21 + 4 unequal charges on the sphere S² with the Coulomb repulsion 1/r

25 classical particles lie on the unit sphere in ℝ³: 21 of kind A with charge q = 1 and 4 of kind B with charge q = 3. A pair at chord distance r has the energy qq′ times 1/r. Enclose the lowest total energy E₀.

Bounds are rounded outwards (lower ones down, upper ones up). Unless stated otherwise, gaps come from the printed bounds, and shares of the gap are rounded so that they add up.

With t = x·y = 1 − r²/2, two unit charges have f(t) = 1/(2 − 2t)^(1/2). The zonal polynomials of S² are P₁ = t, P₂ = (3t² − 1)/2, P₃ = (5t³ − 3t)/2, P₄ = (35t⁴ − 30t² + 3)/8, … By the addition theorem, Σ_ij z_i z_j P_k(t_ij) ≥ 0 for any weights z.

First take z = q. Then any h = Σ c_k P_k ≤ f with c₁, c₂, … ≥ 0 gives E₀ ≥ [1089c₀ − 57h(1)]/2, as Σq = 33 and Σq² = 57. That is the Delsarte–Yudin problem for M = 363/19 ≈ 19.105 equal particles. If their low multipoles vanished, a particle's partners would have Σ t^j = M⟨t^j⟩ − 1, with the uniform average ⟨t^j⟩, that is −1, 5.3684, −1, 2.8211, −1, 1.7293, … The best h of degree m touches f at the nodes t of their Gauss or Radau rule, with weights w, and proves 28.5 Σ w f. The table uses the unrounded t and w.
m | t (w) | f(t) | lower bound
1 | −0.055 (18.11) | 0.6884 | 355.1
2 | −1 (4.48), 0.255 (13.63) | 0.5000, 0.8194 | 382.0
3 | −0.608 (8.87), 0.476 (9.24) | 0.5576, 0.9765 | 397.9
4 | −1 (1.93), −0.352 (8.98), 0.569 (7.19) | 0.5000, 0.6082, 1.077 | 403.89
5 | −0.804 (4.63), −0.118 (7.67), 0.625 (5.81) | 0.5265, 0.6687, 1.155 | 406.71
6 | −1 (0.9), −0.670 (5.03), −0.025 (6.81), 0.641 (5.37) | 0.5000, 0.5472, 0.6984, 1.180 | 407.30

A single h touches f at the same t for all pairs, whatever their charges. Instead give pairs of the kinds a and b their own h_ab = c_ab + Σ G_k[a, b] P_k ≤ f. If the matrices G_k are positive semidefinite, each multipole term T_k = ½ Σ_ij q_i q_j G_k[a_i, a_j] P_k(t_ij) is nonnegative, and E is a constant plus Σ_pairs qq′(f − h_ab) + Σ T_k. A certificate of degree 4, checked in interval arithmetic, is
h_AA = 0.85165 + 0.6063 P₁ + 0.3855 P₂ + 0.2208 P₃ + 0.0897 P₄
h_AB = 0.84094 + 0.5539 P₁ + 0.3164 P₂ + 0.1492 P₃ + 0.0457 P₄
h_BB = 0.82499 + 0.5061 P₁ + 0.2597 P₂ + 0.1019 P₃ + 0.0233 P₄
The G_k pass an exact positivity test, with determinants 4.3×10⁻⁵, 5.4×10⁻⁶, 0.00024, 1.5×10⁻⁶. The constant is qq′c_ab for each pair, less ½q² Σ_k G_k[a, a] for each particle:
E₀ ≥ 210 × 0.85165 + 252 × 0.84094 + 54 × 0.82499 − 10.5 × 1.3023 − 18 × 0.891 = 405.60069.

Semidefinite programs give the best certificates. The middle columns are the dual optimum's nearest shell with at least 0.05 partners, as t (partners), and are uncertified.
degree | A around A | A around B | B around B | lower bound | seconds
1 | −0.009 (20) | −0.074 (21) | −0.143 (3) | 355.4 | 0.05
2 | 0.318 (15.57) | 0.227 (14.76) | 0.125 (2.71) | 382.5 | 0.07
4 | 0.655 (8.05) | 0.517 (8.04) | 0.355 (1.71) | 405.62 | 0.1
6 | 0.76 (4.88) | 0.572 (7.68) | 0.331 (1.09) | 410.68 | 0.2
8 | 0.775 (3.93) | 0.619 (7.31) | −0.168 (2.14) | 411.636 | 0.2
13 | 0.775 (3.91) | 0.626 (7.01) | −0.097 (1.54) | 411.711 | 0.4
22 | 0.775 (3.9) | 0.627 (6.97) | −0.089 (1.52) | 411.717 | 0.8

The best of 800 numerical descents (point group Cs) has its nearest pairs in these ranges (up to four in a row).
pairs | t (partners) | energy of all such pairs
A around A | 0.83 to 0.58 (4.1), 0.5 to 0.46 (0.38), 0.38 to 0.15 (4.48), 0.08 to 0.02 (0.48) | 174.4323
A around B | 0.66 to 0.59 (7), 0.18 to −0.002 (5.25), −0.16 (0.25), −0.37 to −0.39 (1) | 202.7724
B around B | −0.08 to −0.16 (2.5), −0.95 (0.5) | 34.7016
So 411.717 ≤ E₀ ≤ 411.907. Relative to the correlation energy (the 104.1 saved over random positions), the gap is 4.4% with a single h of degree 6, and with matrices 54% at degree 1, 28% at 2, 6.0% at 4, 1.2% at 6, 0.26% at 8, 0.19% at 13 and 0.18% at 22.

From unrounded values, the last gap comes from f − h on AA pairs (39%), T₉ (12%), f − h on AB pairs (9%), T₇ (8%) and other terms, each no larger (32% in all). In the degree-22 certificate, the top eigenvectors of G₁, G₂, …, times the charges, weight a B 2.61, 2.24, 1.79, 1.27, 0.69, 0.04, −0.68, −1.53 times as much as an A, against the charge ratio 3.